Weighted cluster bounds for the extended Hubbard model on the square-kagome lattice at n = 1

Spin-½ electrons move on an infinite two-dimensional lattice with sites A, B, C, D, E and F in each cell. Each cell's bonds, with the far end's cell offset in brackets, are of two types:
  α: A–B, A–C, B–D, C–D
  β: A–E, A–F, B–E, C–F, E–C(1,0), E–D(1,0), F–B(0,1), F–D(0,1)
Each site has four bonds.

  H = Σ_bonds [−t T_ij + V q_i q_j] + Σ_sites (U/2) q_i²,

with T_ij = Σ_σ (c†_iσ c_jσ + h.c.) and q_i = n_i − 1. Here t = 1, V = −0.5 and U = 8. There is n = 1 electron per site, and e is the ground-state energy per site. How well do clusters of 2 to 8 sites bound e from below?

Bounds are rounded outwards (lower ones down, upper ones up), and levels are rounded down unless marked “about”. Unless stated otherwise, gaps and percentages come from the printed numbers.

Single bonds. Sharing each site's terms equally among its bonds writes H as a sum of two-site operators h.
  α, 4 per cell (1 = A, 2 = B): h = −T_12 − 0.5 q_1 q_2 + (q_1² + q_2²). Its covalent and even ionic singlets form [[0, −2], [−2, 2.5]]. With N = 0 to 4 electrons the lowest levels are 1.5, 0, 1.25 − 0.25√89 ≥ −1.1085, 0 and 1.5.
  β, 8 per cell (1 = A, 2 = E): the same h as α.
The minima add, so e ≥ [4 × (−1.1085) + 8 × (−1.1085)]/6 = −2.2170.

Upper bounds come from trial states. Uncorrelated sites, filled at random so as to minimize just the on-site terms, have energy 0. A Hartree–Fock state (local spins up to 0.46, hardly any net spin) gives e ≤ −0.3489. Separate strips holding 11/12 of the bonds, in matrix-product states of bond dimension 120, give e ≤ −0.4109. A gap is the distance from a lower bound to −0.4109, relative to the energy 0.4109 gained over the uncorrelated sites.

Anderson's clusters. Averaging a ground state over the lattice's symmetries keeps its energy and gives equivalent terms equal means. The equivalent sites are A ~ B ~ C ~ D and E ~ F. So if a cluster operator h has the same total coefficient, for each type of term, as one cell of H − μ Σ q_i, then 6e = ⟨h⟩, which is at least the lowest level λ of h over all sectors of particle number and Sᶻ. Each bound has its own best μ, and a cluster's means refer to a mixture of the lowest states of h with the right density. The table gives the lower bound on e when each total is shared equally, and when the shares are optimized. Sites are named by position, so B10 is site B of cell (1,0).
row | sites | shape | bonds | largest sector | equal weights | optimized | gap | seconds
(a) | A00 B00 E00 | triangle | 1α 2β | 9 | −0.7785 | −0.7785 | 89% | <0.1
(b) | A00 B00 C00 E00 | triangle, one dangling site | 2α 2β | 36 | −1.0397 | −0.7740 | 88% | 0.1
(c) | A00 B00 C00 D00 E00 | triangle, 4-ring | 4α 2β | 100 | −1.0452 | −0.7710 | 88% | 0.2
(d) | A00 B00 C00 E00 F00 | two triangles | 2α 4β | 100 | −0.7079 | −0.6478 | 58% | 0.1
(e) | A00 B00 C00 D00 E00 F00 | two triangles, 4-ring | 4α 4β | 400 | −0.8749 | −0.6464 | 57% | 0.3
(f) | E01 F10 A11 B11 C11 D11 E11 | three triangles, 4-ring | 4α 6β | 1225 | −0.6822 | −0.6132 | 49% | 1
(g) | E01 F10 A11 B11 C11 D11 E11 F11 | four triangles, 4-ring | 4α 8β | 4900 | −0.5981 | −0.5981 | 46% | 1
With equal weights (b), (c) and (e) each lose to some smaller cluster.

Number the sites as listed, from 1. Row (b) has bonds α 12 13, β 14 24. Its optimized weights, at μ = 1.5, round to
  h = −3.95 T_12 − 0.05 T_13 − 4.08 T_14 − 3.92 T_24 + 11.87 q_1² + 3.92 q_2² + 0.21 q_3² + 8 q_4² − 6.96 q_1 q_2 + 4.96 q_1 q_3 + 1.26 q_1 q_4 − 5.26 q_2 q_4 − 3.28 q_1 − 2.61 q_2 − 0.11 q_3 − 3 q_4.
With 0, 1, 2, … electrons the lowest levels are about 27.00, 9.60, −1.33, −4.642, −4.643, −4.651, −2.94, −0.95, 9.00. The proved minimum gives e ≥ −4.6514/6 ≥ −0.7753. A separate certificate, not shown, has less rounded coefficients, and its own minimum over all particle numbers gives −0.7740.

Row (c) has bonds α 12 13 24 34, β 15 25. Its optimized weights, at μ = 1.17, round to
  h = −3.94 T_12 − 0.06(T_13 + T_24)/2 − 8(T_15 + T_25)/2 + 15.85(q_1² + q_2²)/2 + 0.15(q_3² + q_4²)/2 + 8 q_5² − 8.01 q_1 q_2 + 6.05(q_1 q_3 + q_2 q_4)/2 − 0.04 q_3 q_4 − 4(q_1 q_5 + q_2 q_5)/2 − 4.54(q_1 + q_2)/2 − 0.14(q_3 + q_4)/2 − 2.34 q_5.
The levels are about 25.02, 12.60, 0.45, −4.643, −4.631, −4.627, −4.621, −4.54, −0.51, 6.15, 10.98. The proved minimum gives e ≥ −4.6430/6 ≥ −0.7739. A separate certificate with less rounded coefficients gives −0.7710.

Row (d) has bonds α 12 13, β 14 15 24 35. Its optimized weights, at μ = 0.67, round to
  h = −4(T_12 + T_13)/2 − 3.82(T_14 + T_15)/2 − 4.18(T_24 + T_35)/2 + 12.18 q_1² + 3.82(q_2² + q_3²)/2 + 8(q_4² + q_5²)/2 − 2(q_1 q_2 + q_1 q_3)/2 + 6.69(q_1 q_4 + q_1 q_5)/2 − 10.69(q_2 q_4 + q_3 q_5)/2 − 1.24 q_1 − 1.44(q_2 + q_3)/2 − 1.34(q_4 + q_5)/2.
The levels are about 22.02, 3.01, −0.99, −2.02, −3.885, −3.887, −3.34, −3.24, −2.36, −2.42, 13.98. The proved minimum gives e ≥ −3.8870/6 ≥ −0.6479. A separate certificate with less rounded coefficients gives −0.6478.

Row (f) has bonds α 34 35 46 56, β 15 16 24 26 37 47. In its certificate, at μ = 0.69, h is the sum over rows of the coefficient times the average of the operators.
operators | equal share | mean at equal shares (uncertified) | optimized coefficient, rounded
T_ij on α bonds, total −4:
  T_34, T_56 | 1/2 | 0.28 | −1.86
  T_35 | 1/4 | 0.76 | −0.06
  T_46 | 1/4 | 0.31 | −2.08
T_ij on β bonds, total −8:
  T_15, T_37 | 1/3 | 0.64 | −1.76
  T_16, T_47 | 1/3 | 0.92 | −2.28
  T_24, T_26 | 1/3 | 0.80 | −3.96
q_i² on A, B, C and D, total 16:
  q_3², q_5² | 1/2 | 0.12 | 1.44
  q_4², q_6² | 1/2 | 0.17 | 14.56
q_i² on E and F, total 8:
  q_1², q_7² | 2/3 | 0.15 | 3.89
  q_2² | 1/3 | 0.16 | 4.11
q_i q_j on α bonds, total −2:
  q_3 q_4, q_5 q_6 | 1/2 | −0.02 | −0.88
  q_3 q_5 | 1/4 | −0.04 | −0.65
  q_4 q_6 | 1/4 | −0.01 | −0.47
q_i q_j on β bonds, total −4:
  q_1 q_5, q_3 q_7 | 1/3 | −0.05 | −4.45
  q_1 q_6, q_4 q_7 | 1/3 | −0.07 | 2.12
  q_2 q_4, q_2 q_6 | 1/3 | −0.06 | −1.67
q_i on A, B, C and D, total −2.76:
  q_3, q_5 | 1/2 | 0.02 | −0.67
  q_4, q_6 | 1/2 | −0.01 | −2.09
q_i on E and F, total −1.38:
  q_1, q_7 | 2/3 | −0.001 | −0.54
  q_2 | 1/3 | −0.01 | −0.84
The levels are about 22.14, 11.19, 2.37, −1.13, −2.19, −3.05, −3.679, −3.681, −3.47, −3.48, −3.680, −3.32, −0.26, 5.99, 13.86. The proved minimum gives e ≥ −3.6814/6 ≥ −0.6136. A separate certificate with less rounded coefficients gives −0.6132. Equal weights let ⟨T_35⟩ exceed ⟨T_34⟩ by 0.48, and the optimum brings both to about 0.42.

Reweighting (f) gains 0.0690, or 25% of its gap at equal weights. By the unrounded bounds of separate runs, reweighting only T_ij gives 32% of that gain, only q_i² gives 10%, only q_i q_j gives 10% and only q_i gives 3%. Reweighting all but T_ij gives 43%, all but q_i² gives 40%, all but q_i q_j gives 91% and all but q_i gives 97%.

The gap 0.2023 of (f) splits among the terms of H by the difference of their uncertified means:
term | coefficient per site | mean in the bound | in the best trial state | part of the gap
T_ij on α bonds | −2/3 | 0.4158 | 0.4190 | −0.002
T_ij on β bonds | −4/3 | 0.7358 | 0.4071 | 0.438
q_i² on A, B, C and D | 8/3 | 0.1524 | 0.0981 | −0.145
q_i² on E and F | 4/3 | 0.1493 | 0.0963 | −0.071
q_i q_j on α bonds | −1/3 | −0.0222 | −0.0217 | −0.0002
q_i q_j on β bonds | −2/3 | −0.0484 | −0.0209 | −0.018

Result: −0.5981 ≤ e ≤ −0.4109, a gap of 46%. The lower bound comes from row (g), by a separate certificate that is not shown. The best mean-field energy found, −0.3489, is too high by 0.0620 to 0.2492.